Contact wells on a network of wires

(a) A network has the vertices A, B, C, D, wires of lengths AB = 1, AC = 1, CD = 1 and AD = 2, and one infinite lead at B, one infinite lead at C and one infinite lead at D. A continuous ψ on it has the energy ∫ψ′² − Σgᵢψ(i)², with g = (1, 1, 1/2, 1/2) at the vertices. Enclose the lowest energy E₀.
(b) As in (a), with g = (1, 1, 2, 1/2).
(c) As in (a), with g = (1, 1, 3, 1/2).

Bounds are rounded outwards (lower ones down, upper ones up). Gaps and percentages come from the rounded numbers as printed.

(a) At fixed values v on the wells, the least ∫(ψ′² + κ²ψ²) is κv·Mv. A stretch of length L adds coth κL to M's diagonal at both ends and −1/sinh κL between them, and a half-line adds 1. So E₀ ≥ −κ² exactly when κM − diag g ≥ 0, and as no off-diagonal entry is positive it is enough that κ(Mv)ᵢ ≥ gᵢvᵢ for one positive v. Rational e^κ makes M rational.

κ = ln(5/2) gives (coth, 1/sinh) = (29/21, 20/21) for L = 1 and (641/609, 200/609) for L = 2. With v = (1, 1, 1, 1),
  (321/203) ln(5/2) ≥ 1, as (Mv)₁ = 2323/609 − 20/21 − 20/21 − 200/609 = 321/203
  (10/7) ln(5/2) ≥ 1, as (Mv)₂ = −20/21 + 50/21 = 10/7
  (13/7) ln(5/2) ≥ 1/2, as (Mv)₃ = −20/21 + 79/21 − 20/21 = 13/7
  (437/203) ln(5/2) ≥ 1/2, as (Mv)₄ = −200/609 − 20/21 + 697/203 = 437/203
so E₀ ≥ −ln²(5/2) > −0.840.

κ = ln 2 gives (coth, 1/sinh) = (5/3, 4/3) for L = 1 and (17/15, 8/15) for L = 2. With v = (3, 4, 2, 2),
  (13/3) ln 2 ≥ 3, as (Mv)₁ = 67/5 − 16/3 − 8/3 − 16/15 = 13/3
  (20/3) ln 2 ≥ 4, as (Mv)₂ = −4 + 32/3 = 20/3
  2 ln 2 ≥ 1, as (Mv)₃ = −4 + 26/3 − 8/3 = 2
  (10/3) ln 2 ≥ 1, as (Mv)₄ = −8/5 − 8/3 + 38/5 = 10/3
so E₀ ≥ −ln²2 > −0.481.

κ = ln(9/5) gives (coth, 1/sinh) = (53/28, 45/28) for L = 1 and (3593/2968, 2025/2968) for L = 2. Then v = (2, 2, 1, 1) has Mv = (13323/2968, 18/7, −1/28, 3359/2968), and κv·Mv = (13323/1484 + 36/7 − 1/28 + 3359/2968) ln(9/5) < 4 + 4 + 1/2 + 1/2 = Σgv². So E₀ ≤ −ln²(9/5) < −0.345.

So −0.481 ≤ E₀ ≤ −0.345, a gap of 37% of |E₀|. Numerically (uncertified) E₀ ≈ −0.3707. On the same scale the lower bounds −0.840 and −0.481 miss it by 127% and 30%, and the upper by 6.9%.

(b) κ = ln 3 gives (coth, 1/sinh) = (5/4, 3/4) for L = 1 and (41/40, 9/40) for L = 2. With v = (1, 1, 1, 1),
  (9/5) ln 3 ≥ 1, as (Mv)₁ = 141/40 − 3/4 − 3/4 − 9/40 = 9/5
  (3/2) ln 3 ≥ 1, as (Mv)₂ = −3/4 + 9/4 = 3/2
  2 ln 3 ≥ 2, as (Mv)₃ = −3/4 + 7/2 − 3/4 = 2
  (23/10) ln 3 ≥ 1/2, as (Mv)₄ = −9/40 − 3/4 + 131/40 = 23/10
so E₀ ≥ −ln²3 > −1.207.

κ = ln(11/5) gives (coth, 1/sinh) = (73/48, 55/48) for L = 1 and (7633/7008, 3025/7008) for L = 2. With v = (13, 12, 17, 9),
  (58121/3504) ln(11/5) ≥ 13, as (Mv)₁ = 376337/7008 − 55/4 − 935/48 − 9075/2336 = 58121/3504
  (737/48) ln(11/5) ≥ 12, as (Mv)₂ = −715/48 + 121/4 = 737/48
  (87/2) ln(11/5) ≥ 34, as (Mv)₃ = −715/48 + 1649/24 − 165/16 = 87/2
  (3241/438) ln(11/5) ≥ 9/2, as (Mv)₄ = −39325/7008 − 935/48 + 75897/2336 = 3241/438
so E₀ ≥ −ln²(11/5) > −0.622.

κ = ln 2 gives (coth, 1/sinh) = (5/3, 4/3) for L = 1 and (17/15, 8/15) for L = 2. Then v = (1, 1, 1, 1) has Mv = (19/15, 4/3, 5/3, 29/15), and κv·Mv = (19/15 + 4/3 + 5/3 + 29/15) ln 2 < 1 + 1 + 2 + 1/2 = Σgv². So E₀ ≤ −ln²2 < −0.480.

So −0.622 ≤ E₀ ≤ −0.480, a gap of 24% of |E₀|. Numerically (uncertified) E₀ ≈ −0.6029. On the same scale the lower bounds −1.207 and −0.622 miss it by 100% and 3.2%, and the upper by 20%.

(c) κ = ln 4 gives (coth, 1/sinh) = (17/15, 8/15) for L = 1 and (257/255, 32/255) for L = 2. With v = (1, 1, 1, 1),
  (177/85) ln 4 ≥ 1, as (Mv)₁ = 167/51 − 8/15 − 8/15 − 32/255 = 177/85
  (8/5) ln 4 ≥ 1, as (Mv)₂ = −8/15 + 32/15 = 8/5
  (11/5) ln 4 ≥ 3, as (Mv)₃ = −8/15 + 49/15 − 8/15 = 11/5
  (211/85) ln 4 ≥ 1/2, as (Mv)₄ = −32/255 − 8/15 + 267/85 = 211/85
so E₀ ≥ −ln²4 > −1.9219.

κ = ln 3 gives (coth, 1/sinh) = (5/4, 3/4) for L = 1 and (41/40, 9/40) for L = 2. With v = (1, 1, 2, 1),
  (21/20) ln 3 ≥ 1, as (Mv)₁ = 141/40 − 3/4 − 3/2 − 9/40 = 21/20
  (3/2) ln 3 ≥ 1, as (Mv)₂ = −3/4 + 9/4 = 3/2
  (11/2) ln 3 ≥ 6, as (Mv)₃ = −3/4 + 7 − 3/4 = 11/2
  (31/20) ln 3 ≥ 1/2, as (Mv)₄ = −9/40 − 3/2 + 131/40 = 31/20
so E₀ ≥ −ln²3 > −1.2070.

κ = ln(11/4) gives (coth, 1/sinh) = (137/105, 88/105) for L = 1 and (14897/14385, 3872/14385) for L = 2. Then v = (5, 3, 11, 4) has Mv = (11129/2055, 286/105, 3377/105, 40228/14385), and κv·Mv = (11129/411 + 286/35 + 37147/105 + 160912/14385) ln(11/4) < 25 + 9 + 363 + 8 = Σgv². So E₀ ≤ −ln²(11/4) < −1.0233.

So −1.2070 ≤ E₀ ≤ −1.0233, a gap of 18% of |E₀|. Numerically (uncertified) E₀ ≈ −1.02569. On the same scale the lower bounds −1.9219 and −1.2070 miss it by 87% and 18%, and the upper by 0.23%.